Order of two Bloch levels at k = (1/2, 1/2, 0) in a body-centred tetragonal lattice with space group I4̄

A particle in the infinite continuum has H = −∇² + V, with

V = 0.4 C₁ − 0.3 C₂
C₁ = cos x cos z + cos y cos z
C₂ = cos(2x − y) sin z − cos(x + 2y) sin z

The coordinates are the phases bᵢ·r of the conventional cell's reciprocal basis, so ∇² = ∂x² + ∂y² + 1.5∂z², with energies in units of ħ²b₁²/2m. Reciprocal vectors G = (h, j, l) have integer entries with h + j + l even, and |G|² = h² + j² + 1.5l².

At Bloch vector k = (1/2, 1/2, 0), sector A is even under (x, y, z) → (−x, −y, z). Sector B is odd under (−x, −y, z). Bound their lowest levels, E_A and E_B, and Δ = E_B − E_A.

Bounds are rounded outwards (lower ones down, upper ones up), and each term in a sum's upper bound is rounded up. Percentages, and bounds on Δ for this V, come from the printed numbers.

Term by term V ≥ −(0.4×2 + 0.3×2) = −1.4, and subdividing the cell proves V ≥ v = −0.801.

Sector A has symmetrized waves of kinetic energy 0.5, 2, 2, …, of which eight are needed.

function | kinetic energy t | mean square
f₁ = cos(x/2 + y/2) | 0.5 | 1/2
f₂ = cos(x/2 − y/2) cos z | 2 | 1/4
f₃ = cos(3x/2 + y/2) cos z | 4 | 1/4
f₄ = cos(x/2 + 3y/2) cos z | 4 | 1/4
f₅ = cos(x/2 + 3y/2) sin z | 4 | 1/4
f₆ = cos(3x/2 − 3y/2) sin z | 6 | 1/4
f₇ = cos(5x/2 − y/2) sin z | 8 | 1/4
f₈ = cos(3x/2 + 5y/2) sin z | 10 | 1/4

C₁f₁ = f₂ + (1/2) f₃ + (1/2) f₄
C₂f₁ = −(1/2) f₅ + (1/2) f₆ + (1/2) f₇ − (1/2) f₈
Vf₁ = 0.4 f₂ + 0.2 f₃ + 0.2 f₄ + 0.15 f₅ − 0.15 f₆ − 0.15 f₇ + 0.15 f₈

So f₁ has energy θ = 0.5, and squared couplings (after normalization) w₂ = 0.4²/2 = 0.08, w₃ = 0.2²/2 = 0.02, w₄ = 0.2²/2 = 0.02, w₅ = 0.15²/2 = 0.01125, w₆ = 0.15²/2 = 0.01125, w₇ = 0.15²/2 = 0.01125 and w₈ = 0.15²/2 = 0.01125. Orthogonal to f₁, H ≥ t + v ≥ 2 − 0.801 = 1.199. By the Schur complement, any E below 1.199 with Σ w/(t + v − E) ≤ θ − E is a lower bound. At E = 0.37 the sum is 0.08/0.829 + 0.05125/2.829 + 0.01125/4.829 + 0.01125/6.829 + 0.01125/8.829 ≤ 0.097 + 0.019 + 0.003 + 0.002 + 0.002 = 0.123, and θ − E = 0.13, so E_A ≥ 0.37. Temple's inequality, with variance Σw = 0.165 and the second level at least 1.199, gives 0.5 − 0.165/0.699 ≥ 0.26. V averages 0 in f₂, so f₁ + u f₂ has energy (0.5 + 0.4 u + u²)/(1 + 0.5 u²), and u = −0.26 gives E_A ≤ 0.45.

Sector B starts at t = 0.5, 2, 2, …, of which seven are needed.

function | t | mean square
g₁ = sin(x/2 + y/2) | 0.5 | 1/2
g₂ = sin(3x/2 + y/2) cos z | 4 | 1/4
g₃ = sin(x/2 + 3y/2) sin z | 4 | 1/4
g₄ = sin(x/2 + 3y/2) cos z | 4 | 1/4
g₅ = sin(3x/2 − 3y/2) sin z | 6 | 1/4
g₆ = sin(5x/2 − y/2) sin z | 8 | 1/4
g₇ = sin(3x/2 + 5y/2) sin z | 10 | 1/4

C₁g₁ = (1/2) g₂ + (1/2) g₄
C₂g₁ = (1/2) g₃ − (1/2) g₅ + (1/2) g₆ − (1/2) g₇
Vg₁ = 0.2 g₂ − 0.15 g₃ + 0.2 g₄ + 0.15 g₅ − 0.15 g₆ + 0.15 g₇

Here θ = 0.5, and w₂ = 0.2²/2 = 0.02, w₃ = 0.15²/2 = 0.01125, w₄ = 0.2²/2 = 0.02, w₅ = 0.15²/2 = 0.01125, w₆ = 0.15²/2 = 0.01125 and w₇ = 0.15²/2 = 0.01125. E must stay below 2 − 0.801 = 1.199. At E = 0.475 the sum is 0.05125/2.724 + 0.01125/4.724 + 0.01125/6.724 + 0.01125/8.724 ≤ 0.0189 + 0.0024 + 0.0017 + 0.0013 = 0.0243, and θ − E = 0.025, so E_B ≥ 0.475. Temple's inequality, with variance Σw = 0.085, gives 0.5 − 0.085/0.699 ≥ 0.378. V averages 0 in g₂, so g₁ + u g₂ has energy (0.5 + 0.2 u + 2 u²)/(1 + 0.5 u²), and u = −0.057 gives E_B ≤ 0.495.

So far 0.025 ≤ Δ ≤ 0.125, which already puts A lower. Now let P project on a sector's n functions of least kinetic energy, listed above or not. Ritz's upper bound ignores the rest. Schur's lower bound keeps the couplings to them, but lowers V to −0.801 among them. Aronszajn's lowers W = V + 0.801 ≥ 0 to WP(PWP)⁻¹PW, and also bounds the second level, which Temple's inequality needs.

sector | n | Ritz (upper) | Schur | Aronszajn | Temple | (upper − best lower)/splitting | time
A | 1 | 0.50 | 0.37 | 0.39 | 0.26 | 211% | 4 ms
A | 3 | 0.449 | 0.424 | 0.425 | 0.376 | 46% | 3 ms
A | 9 | 0.4337 | 0.4278 | 0.4279 | 0.4091 | 11% | 4 ms
A | 20 | 0.4300 | 0.4284 | 0.4284 | 0.4212 | 3.1% | 6 ms
A | 47 | 0.428575 | 0.428544 | 0.428544 | 0.428297 | 0.060% | 8 ms
A | 106 | 0.42854632 | 0.42854617 | 0.42854617 | 0.42854383 | 0.00029% | 26 ms
B | 1 | 0.500 | 0.475 | 0.476 | 0.378 | 46% | 4 ms
B | 3 | 0.500 | 0.475 | 0.476 | 0.424 | 46% | 4 ms
B | 9 | 0.4854 | 0.4799 | 0.4800 | 0.4613 | 10% | 5 ms
B | 20 | 0.4818 | 0.4804 | 0.4804 | 0.4736 | 2.7% | 6 ms
B | 47 | 0.4805909 | 0.4805824 | 0.4805824 | 0.4804972 | 0.016% | 11 ms
B | 106 | 0.48058296 | 0.48058282 | 0.48058282 | 0.48058061 | 0.00027% | 25 ms

Hence 0.05203650 ≤ Δ ≤ 0.05203679, and A is lower. Among all the levels at this k (uncertified), E_A is band 1 and E_B is band 2.

First-order perturbation theory gives Δ = 0, missing the splitting. Second order gives 0.5 − 0.08/1.5 − 0.05125/3.5 − 0.01125/5.5 − 0.01125/7.5 − 0.01125/9.5 ≈ 0.4272941 for A, which is provably too low, by about 2.4% of |Δ|. For B it gives 0.5 − 0.05125/3.5 − 0.01125/5.5 − 0.01125/7.5 − 0.01125/9.5 ≈ 0.4806275, which is provably too high, by about 0.086% of |Δ|.

With λV in place of V, the two unrounded second-order sums predict Δ ≈ 0.05333 λ².

λ | predicted | certified Δ
−1 | 0.0533 | [0.0520, 0.0521]
0.25 | 0.00333 | [0.00332, 0.00333]
0.5 | 0.0133 | [0.0132, 0.0133]
1 | 0.0533 | [0.0520, 0.0521]
2 | 0.213 | [0.194, 0.195]
4 | 0.853 | [0.627, 0.628]